A spin glass with local fields on the square lattice, repeating every 36 sites

The infinite square lattice consists of the integer points (x, y), with metric R² = x² + y². Spins σ = ±1 have H = −Σ J σσ′ − Σ η σ, with bonds on the pairs at R² = 1. The couplings have periods (6,0) and (0,6). Counting x from 0 along each row, the rows y = 0 to 5 of a cell are abcdef, ghijkl, mnopqr, stuvwx, yzABCD, FGKLMN. Two letters name a bond, which may cross into the next cell. Unless listed, J = 1 and η = 0.

Sample 1: J = −1 on ab, aF, bc, ci, cK, qr, rx, tu, tz, vw, yz, BL, FG; η = −1 on L, N; η = 1 on x; η = −2 on a, j, l, m, p, q, v, z, A, C, K; η = 2 on c, e, f, k, o, r.
Sample 2: J = −1 on cK, de, dj, jk, kl, lr, no, rx, sy, uA, vw, wx, BL, DN, FN, LM; η = −1 on c, d, x, K; η = 1 on n, p, v, w; η = −2 on s, z, B; η = 2 on j, t, u, F.
Sample 3: J = −1 on bc, dL, ij, ms, rx, st, tz, uA, vw, xD, zG, AB; η = −1 on l, m, p, q, t, x, C; η = 1 on k, s, u, v, G, L, M; η = −2 on b, g; η = 2 on h, z, A.
Sample 4: J = −1 on gl, CM; η = −1 on j, D; η = 1 on N; η = −2 on c, l; η = 2 on o.

Bound each sample's ground-state energy per cell, E₀, over all configurations of the infinite lattice.

Per cell, E = −S + 2W, where S is the sum of the strengths |J| and |η|, and W is that sum over the broken (positive) terms. A loop with a negative product of J, or a path [a…b] with a negative product of J and its two end fields, must break one of these terms. If such loops and paths are weighted so that those through each term add to at most its strength, their total weight is at most W. Those tried here repeat no letter, paths have at most 6 terms, and loops must close in the infinite lattice.

Sample 1 has S = 109. Its shortest candidates have 3 terms ([af], [fN], [fl], [jk], [kl], [kq], [lr], [mr], [op], [rx]), and the best weights give W ≥ 7. Breaking op, f, k, r in every cell (a single letter is a field) would pay for these, but gives abhg no break. Allowing up to 4, 5, 6 terms (61, 153, 471 candidates) gives 17, 19, 20.
The certificate puts weight 1 on [af], [fl], [jk], [kq], [mr], [op], abhg, nout, vwCB, ABLK, [cio], [cdL], [eMC], [edj], [lrq], [pqwx], [zyDC], [KGFN], [aFysm], [rxstz]. So E₀ ≥ −109 + 2·20 = −69.
Setting σ = +1 only on c, r, t, y, F breaks ab, cd, lr, mr, nt, st, sy, vw, yD, BL, FN, e, f, k, o, x, so W = 20 and E₀ = −69. The shortest loops and paths proved 35% of W.

Sample 2 has S = 94. Its shortest candidates have 3 terms ([cK], [st], [tz], [vB], [vw]), and the best weights give W ≥ 4. Breaking cK, st, tz, v in every cell would pay for these, but gives afNF no break. Allowing up to 4, 5, 6 terms (47, 104, 316 candidates) gives 18, 37/2, 19.
The certificate puts weight 1 on [st], [vB], afNF, eflk, glrm, jkqp, sxDy, tuAz, ABLK, CDNM, [uvw], [zyF], [smnt], [xwCB]; 1/2 on [cK], bcKG, cdji, hion, [nou], [zGF], [FGK], [ciou], bcdjih, [nhbGz]. So E₀ ≥ −94 + 2·19 = −56.
Setting σ = +1 only on e, j, k, o, p, q, r, u, v, w, B, C, M, N breaks cK, ef, fN, ij, io, jk, mr, sy, tu, vw, AB, CD, n, t, B, F, so W = 19 and E₀ = −56. The shortest loops and paths proved 21% of W. A ground state can break terms with spare strength only at zero density, and here these are ab, ag, de, dL, eM, gh, op, pv, qr, qw, rx, LM, d, j, p.

Sample 3 has S = 96. Its shortest candidates have 3 terms ([CM], [bG], [bh], [gh], [kl], [kq], [pv], [sx], [tu], [uA], [zG]), and the best weights give W ≥ 8. Breaking bh, gh, pv, sx, CM, k, u, G in every cell would pay for these, but gives bcKG no break. Allowing up to 4, 5, 6 terms (53, 135, 421 candidates) gives 31/2, 67/4, 17.
The certificate puts weight 1 on [bG], [gh], [kl], [pv], [sx], [uA], bcih, cdLK, ijpo, qrxw, vwCB, zAKG, [hnt], [ABL], [qkeM], [baFyz], [msyDC]. So E₀ ≥ −96 + 2·17 = −62.
Setting σ = +1 only on s, x, y, z, A breaks bc, dL, ij, vw, wx, yD, yF, AK, h, k, u, v, x, G, L, M, so W = 17 and E₀ = −62. The shortest loops and paths proved 47% of W.

Sample 4 has S = 81. Its shortest candidate has 3 terms ([DN]), and the best weights give W ≥ 1. Breaking DN in every cell would pay for it, but gives aflg no break. Allowing up to 4 terms (9 candidates) gives 5.
The certificate puts weight 1 on [DN], glrm, BCML, [cio], [jpo]. So E₀ ≥ −81 + 2·5 = −71.
Setting σ = −1 on the whole cell breaks gl, CM, o, N, so W = 5 and E₀ = −71. The shortest loops and paths proved 20% of W.

All this took 0.5 s, with the cell's loops and paths already listed.